A sum of squares for the transverse-field Ising model on two fused pentagons

Each site has a spin ½ with Pauli matrices X, Y, Z, and a string is a product of these. Enclose the lowest eigenvalue E₀ of
  H = −4Z₁Z₂ − Z₁Z₅ − 4Z₁Z₈ − 2Z₂Z₃ − 2Z₃Z₄ − 4Z₄Z₅ − 4Z₅Z₆ − 2Z₆Z₇ − 2Z₇Z₈ − X₁ − X₂ − X₃ − X₄ − X₅ − X₆ − X₇ − X₈

Bounds are rounded outwards (lower ones down, upper ones up). Unless stated otherwise, percentages come from the rounded numbers as printed.

Giving each term its own lowest eigenvalue, E₀ ≥ −33. The aim is to write the energy as a constant plus squares A†A, whose means cannot be negative. H is unchanged by the site permutations (1 5)(2 4)(6 8) and (2 8)(3 7)(4 6). Average the ground state over the group that these generate, and write ≃ between operators that then have equal means. Then H ≃ −16Z₁Z₂ − Z₁Z₅ − 8Z₂Z₃ − 2X₁ − 4X₂ − 2X₃. In A†A, two strings with real coefficients leave a cross term only if they commute, and a relative factor i reverses that. Take
  A₁ = Y₆Z₇ − Z₆Y₇ − 2iZ₅Z₇ + 2iZ₅Z₈
    A₁†A₁ = 10 − 2X₆X₇ − 4Z₅Z₆X₇ − 8Z₇Z₈ ≃ 10 − 2X₂X₃ − 4Z₁Z₂X₃ − 8Z₂Z₃
  A₂ = 6 − 6Z₁Z₂ − X₁ + iZ₁Y₂
    A₂†A₂ = 74 − 72Z₁Z₂ − 12X₁ − 12X₂ − 2Y₁Y₂
  A₃ = 5 − 2Z₁Z₂ − 3Z₂Z₃ − X₂ − X₃
    A₃² = 40 − 20Z₁Z₂ − 30Z₂Z₃ − 10X₂ − 10X₃ + 12Z₁Z₃ + 4Z₁Z₂X₃ + 2X₂X₃
  A₄ = X₅ + 5iZ₅Y₆ − 5iY₆Z₇
    A₄†A₄ = 51 + 10Y₅Y₆ − 50Z₅Z₇ ≃ 51 + 10Y₁Y₂ − 50Z₁Z₃
Let W = 6A₁†A₁ + 5A₂†A₂ + 6A₃² + A₄†A₄, and compare it with the energy term by term:
operator | coefficient in W | in 30H
Z₁Z₂ | 5·(−72) + 6·(−20) = −480 | −480
Z₁Z₅ | 0 | −30
Z₂Z₃ | 6·(−8) + 6·(−30) = −228 | −240
X₁ | 5·(−12) = −60 | −60
X₂ | 5·(−12) + 6·(−10) = −120 | −120
X₃ | 6·(−10) = −60 | −60
X₂X₃ | 6·(−2) + 6·2 = 0 | 0
Z₁Z₂X₃ | 6·(−4) + 6·4 = 0 | 0
Y₁Y₂ | 5·(−2) + 10 = 0 | 0
Z₁Z₃ | 6·12 − 50 = 22 | 0
1 | 6·10 + 5·74 + 6·40 + 51 = 721 | 0
So 30H ≃ W − 721 − 30Z₁Z₅ − 12Z₂Z₃ − 22Z₁Z₃. As ⟨W⟩ ≥ 0 and no string's mean exceeds 1 in size, E₀ ≥ (−721 − 30 − 12 − 22)/30 = −157/6 ≥ −26.1667.

For an upper bound, take these blocks side by side (unnormalized, with Z = 1 on ↑):
  7|↑↑↑⟩ + |↑↑↓⟩ + |↑↓↑⟩ on sites 1, 2 and 8, with ⟨X₁⟩ = 0, ⟨Z₁⟩ = 1, ⟨X₂⟩ = ⟨X₈⟩ = 14/51, ⟨Z₂⟩ = ⟨Z₈⟩ = ⟨Z₁Z₂⟩ = ⟨Z₁Z₈⟩ = 49/51
  6|↑⟩ + |↓⟩ on site 3, with ⟨X₃⟩ = 12/37, ⟨Z₃⟩ = 35/37
  7|↑↑↑⟩ + |↑↑↓⟩ + |↓↑↑⟩ on sites 4, 5 and 6, with ⟨X₄⟩ = ⟨X₆⟩ = 14/51, ⟨Z₄⟩ = ⟨Z₆⟩ = ⟨Z₄Z₅⟩ = ⟨Z₅Z₆⟩ = 49/51, ⟨X₅⟩ = 0, ⟨Z₅⟩ = 1
  6|↑⟩ + |↓⟩ on site 7, with ⟨X₇⟩ = 12/37, ⟨Z₇⟩ = 35/37
A term's mean is the product of its parts' means in the blocks. This gives ⟨H⟩ = −4·(49/51) − 1 − 4·(49/51) − 2·(49/51)·(35/37) − 2·(35/37)·(49/51) − 4·(49/51) − 4·(49/51) − 2·(49/51)·(35/37) − 2·(35/37)·(49/51) − 14/51 − 12/37 − 14/51 − 14/51 − 12/37 − 14/51 ≤ −25.3900.

Hence −26.1667 ≤ E₀ ≤ −25.3900, a gap of 3.1% of the trial energy's depth below the spectrum's mean (at 0). Numerically (uncertified) E₀ ≈ −25.6968, so the lower bound has 60% of the slack. Of the unrounded lower bound's slack in the ground state, in shares rounded to add up, the squares in turn hold 55%, 4%, 9%, 20%, and the leftover terms 12%.